6 + 2 unequal charges on the sphere S² with the Coulomb repulsion 1/r

8 classical particles lie on the unit sphere in ℝ³: 6 of kind A with charge q = 1 and 2 of kind B with charge q = 2. A pair at chord distance r has the energy qq′ times 1/r. Enclose the lowest total energy E₀.

Bounds are rounded outwards (lower ones down, upper ones up). Unless stated otherwise, gaps come from the printed bounds.

With t = x·y = 1 − r²/2, two unit charges have f(t) = 1/(2 − 2t)^(1/2). The zonal polynomials of S² are P₁ = t, P₂ = (3t² − 1)/2, P₃ = (5t³ − 3t)/2, P₄ = (35t⁴ − 30t² + 3)/8, … By the addition theorem, Σ_ij z_i z_j P_k(t_ij) ≥ 0 for any weights z.

First take z = q. Then any h = Σ c_k P_k ≤ f with c₁, c₂, … ≥ 0 gives E₀ ≥ [100c₀ − 14h(1)]/2, as Σq = 10 and Σq² = 14. That is the Delsarte–Yudin problem for M = 50/7 ≈ 7.143 equal particles. If their low multipoles vanished, a particle's partners would have Σ t^j = M⟨t^j⟩ − 1, with the uniform average ⟨t^j⟩, that is −1, 1.381, −1, 0.4286, … The best h of degree m touches f at the nodes t of their Gauss or Radau rule, with weights w, and proves 7 Σ w f. The table uses the unrounded t and w.
m | t (w) | f(t) | lower bound
1 | −0.163 (6.14) | 0.6557 | 28.19
2 | −1 (1.35), 2/27 (4.79) | 0.5000, 0.7348 | 29.371
3 | −0.790 (2.06), 0.153 (4.08) | 0.5285, 0.7685 | 29.587

A single h touches f at the same t for all pairs, whatever their charges. Instead give pairs of the kinds a and b their own h_ab = c_ab + Σ G_k[a, b] P_k ≤ f. If the matrices G_k are positive semidefinite, each multipole term T_k = ½ Σ_ij q_i q_j G_k[a_i, a_j] P_k(t_ij) is nonnegative, and E is a constant plus Σ_pairs qq′(f − h_ab) + Σ T_k. A certificate of degree 3, checked in interval arithmetic, is
h_AA = 0.81199 + 0.4836 P₁ + 0.2323 P₂ + 0.0738 P₃
h_AB = 0.7864 + 0.4122 P₁ + 0.1591 P₂ + 0.035 P₃
h_BB = 0.75899 + 0.3514 P₁ + 0.109 P₂ + 0.0166 P₃
The G_k pass an exact positivity test, with determinants 2.8×10⁻⁵, 7.9×10⁻⁶, 8.0×10⁻⁸. The constant is qq′c_ab for each pair, less ½q² Σ_k G_k[a, a] for each particle:
E₀ ≥ 15 × 0.81199 + 24 × 0.7864 + 4 × 0.75899 − 3 × 0.7897 − 4 × 0.477 = 29.81231.

Semidefinite programs give the best certificates. The middle columns are the dual optimum's nearest shell with at least 0.05 partners, as t (partners), and are uncertified.
degree | A around A | A around B | B around B | lower bound | seconds
1 | −0.07 (5) | −0.191 (6) | −0.326 (1) | 28.25 | 0.08
2 | 0.216 (3.94) | 0.023 (4.53) | −0.211 (1) | 29.499 | 0.1
3 | 0.369 (2.71) | 0.072 (4.79) | −0.262 (0.5) | 29.8131 | 0.2
4 | 0.342 (2.87) | 0.108 (4.3) | −0.171 (0.58) | 29.8209 | 0.2
7 | 0.342 (2.87) | 0.108 (4.3) | −0.171 (0.58) | 29.8209 | 0.3
14 | 0.341 (2.88) | 0.109 (4.27) | −0.176 (0.61) | 29.8210 | 0.6

The best of 800 numerical descents (point group C2v) has its nearest pairs in these ranges (up to four in a row).
pairs | t (partners) | energy of all such pairs
A around A | 0.44 (0.67), 0.38 to 0.34 (2), −0.18 (0.67), −0.68 (1.33) | 11.1890
A around B | 0.16 (2), 0.04 (2), −0.83 (2) | 16.1263
B around B | −0.24 (1) | 2.5434
So 29.8210 ≤ E₀ ≤ 29.8587. Relative to the correlation energy (the 13.14 saved over random positions), the gap is 2.1% with a single h of degree 3, and with matrices 12% at degree 1, 2.7% at 2, 0.35% at 3, 0.29% at 4, 0.29% at 7 and 0.29% at 14.

From unrounded values, the last gap comes from f − h on AA pairs (51%), f − h on AB pairs (17%), T₄ (16%), T₂ (11%) and other terms, each no larger (5% in all). In the degree-14 certificate, the top eigenvectors of G₁, G₂, …, times the charges, weight a B 1.68, 1.3, 0.76, −0.54 times as much as an A, against the charge ratio 2.